The fourth electron miniband of a GaAs/AlGaAs superlattice with eight layers in 45.7 nm

At zero in-plane momentum, an electron's envelope u(z) has H = −(d/dz) p (d/dz) + V, with p = (38.1/m) meV nm² for a relative mass m. These model layers repeat without end:

layer | material | d (nm) | V (meV) | m
1 | Al0.2Ga0.8As | 3 | 165 | 0.084
2 | GaAs | 12 | 0 | 0.067
3 | Al0.4Ga0.6As | 1.2 | 330 | 0.1
4 | GaAs | 7 | 0 | 0.067
5 | Al0.4Ga0.6As | 1.5 | 330 | 0.1
6 | GaAs | 8 | 0 | 0.067
7 | Al0.3Ga0.7As | 3 | 250 | 0.092
8 | GaAs | 10 | 0 | 0.067

Enclose miniband 4 for all Bloch vectors, in meV.

All bounds are rounded outwards (lower ones down, upper ones up). Widths, gaps and percentages come from the printed bounds.

A free (Neumann) cut lets u jump, so it can only lower the levels. A hard (Dirichlet) one forces u = 0, and can only raise them. Neither leaves any dependence on the Bloch vector. Cutting all eight interfaces leaves boxes with levels V + p(jπ/d)², from j = 0 if free and j = 1 if hard. Here p ≈ 453.6, 568.66, 381.0, 568.66, 381.0, 568.66, 414.1, 568.66 and pπ²/d² ≈ 497.4, 38.98, 2611, 114.5, 1671, 87.69, 454.1, 56.12. Rounded outwards, the free levels start 0, 0, 0, 0, 38 and the hard ones 39, 57, 88, 115, 156.

Cutting through the middles of layers 1, 3, 5 and 7 leaves four wells.

between layers | lowest free levels ≥ | lowest hard levels ≤
1 and 3 | 17.51, 72.67 | 27.45, 110.10
3 and 5 | 36.45, 166.62 | 73.09, 295.32
5 and 7 | 34.78, 142.83 | 51.86, 209.17
7 and 1 | 24.77, 98.32 | 33.55, 134.85

Sorted, these put miniband 4 in [36.45, 73.09] and miniband 5 above 72.67, which doesn't separate them.

Each level is certified by a count. A layer's solution with end values u and w gives ⟨H − E⟩ = a(u² + w²) − 2buw, where q = √(|E − V|/p), a = pq cot qd and b = pq/sin qd (hyperbolic if E < V). Adding these forms gives an exact Schur complement, a cyclic matrix in which neighbouring interfaces couple by −b (the last by +b if u is antiperiodic). So the levels below E number Σ ⌊qd/π⌋, over layers with E > V, plus that matrix's negative pivots (Wittrick–Williams).

By Floquet theory the bottom of miniband 4 is the fourth antiperiodic level. At E = 54.12, with p and q unrounded in the later columns:

layer | E − V | q | qd | a | b
1 | −110.88 | 0.4944 | 1.483 | 248.601 | 107.288
2 | 54.12 | 0.3085 | 3.702 | 279.569 | −330.053
3 | −275.88 | 0.8509 | 1.021 | 420.871 | 268.369
4 | 54.12 | 0.3085 | 2.159 | −117.129 | 210.938
5 | −275.88 | 0.8509 | 1.276 | 378.957 | 196.210
6 | 54.12 | 0.3085 | 2.468 | −219.801 | 281.226
7 | −195.88 | 0.6877 | 2.063 | 294.160 | 73.555
8 | 54.12 | 0.3085 | 3.085 | −3096.033 | 3100.999

From the interface before layer 1, the diagonal is −2847.432, 528.170, 700.440, 303.742, 261.828, 159.156, 74.359, −2801.873 and the corner entry 3100.999. These rounded entries have pivots −2847, 532, 496, 158, −19.0, 2190, 38.2, 5.4, of the same signs as the exact ones, so the count is 1 + 2 = 3 and the bottom is above 54.12.

The top of miniband 4 is the fourth periodic level. At E = 54.6:

layer | E − V | q | qd | a | b
1 | −110.4 | 0.4934 | 1.480 | 248.2279 | 107.4374
2 | 54.6 | 0.3099 | 3.718 | 270.8488 | −323.1218
3 | −275.4 | 0.8502 | 1.020 | 420.7022 | 268.4454
4 | 54.6 | 0.3099 | 2.169 | −120.0976 | 213.2419
5 | −275.4 | 0.8502 | 1.275 | 378.7594 | 196.2938
6 | 54.6 | 0.3099 | 2.479 | −225.7873 | 286.4063
7 | −195.4 | 0.6869 | 2.061 | 293.8476 | 73.6568
8 | 54.6 | 0.3099 | 3.099 | −4099.8909 | 4103.6757

From the interface before layer 1, the diagonal is −3851.6630, 519.0767, 691.5510, 300.6046, 258.6618, 152.9721, 68.0603, −3806.0433 and the corner entry −4103.6757. These rounded entries have pivots −3852, 522, 492, 154, −36.6, 1206, 0.027, −571, of the same signs as the exact ones, so the count is 1 + 3 = 4 and the top is below 54.6.

Bisecting on the same count gives the levels for each choice of cut:

cut at | bottom ≥ | top ≤ | excess over the last row's width | time
every interface | 0 | 115 | 2.4×10⁴% | –
every barrier | 36.45 | 73.09 | 7597% | 0.4 s
middle of layer 1 only | 53.74 | 54.87 | 137% | 71 ms on average
middle of layer 2 only | 40.2 | 81.2 | 8513% | –
middle of layer 3 only | 48.5 | 64.9 | 3345% | –
middle of layer 4 only | 49.9 | 85.1 | 7295% | –
middle of layer 5 only | 44.4 | 57.8 | 2715% | –
middle of layer 6 only | 42.2 | 88.7 | 9669% | –
middle of layer 7 only | 53.53 | 55.40 | 293% | –
middle of layer 8 only | 40.1 | 85.9 | 9522% | –
no cut | 54.124 | 54.600 | – | 65 ms

The free cut in layer 5 loses about 9.7 at the bottom. Adding γu² just after it and subtracting γu² just before it changes nothing in the uncut crystal, but makes the bound 52.197 at γ = −390, 54.124 at γ = −780 and 50.985 at γ = −1600 meV nm. These γ are chosen from the uncut crystal's edge state, as about half, once and twice its p(du/dz)/u ≈ −783 there.

With no cut, the bottom is also at most 54.125 and the top at least 54.599, so the width lies in [0.474, 0.476]. Miniband 3 ends in [39.931, 39.932], so the gap below lies in [14.192, 14.194]. Miniband 5 starts in [88.695, 88.696], so the gap above lies in [34.095, 34.097].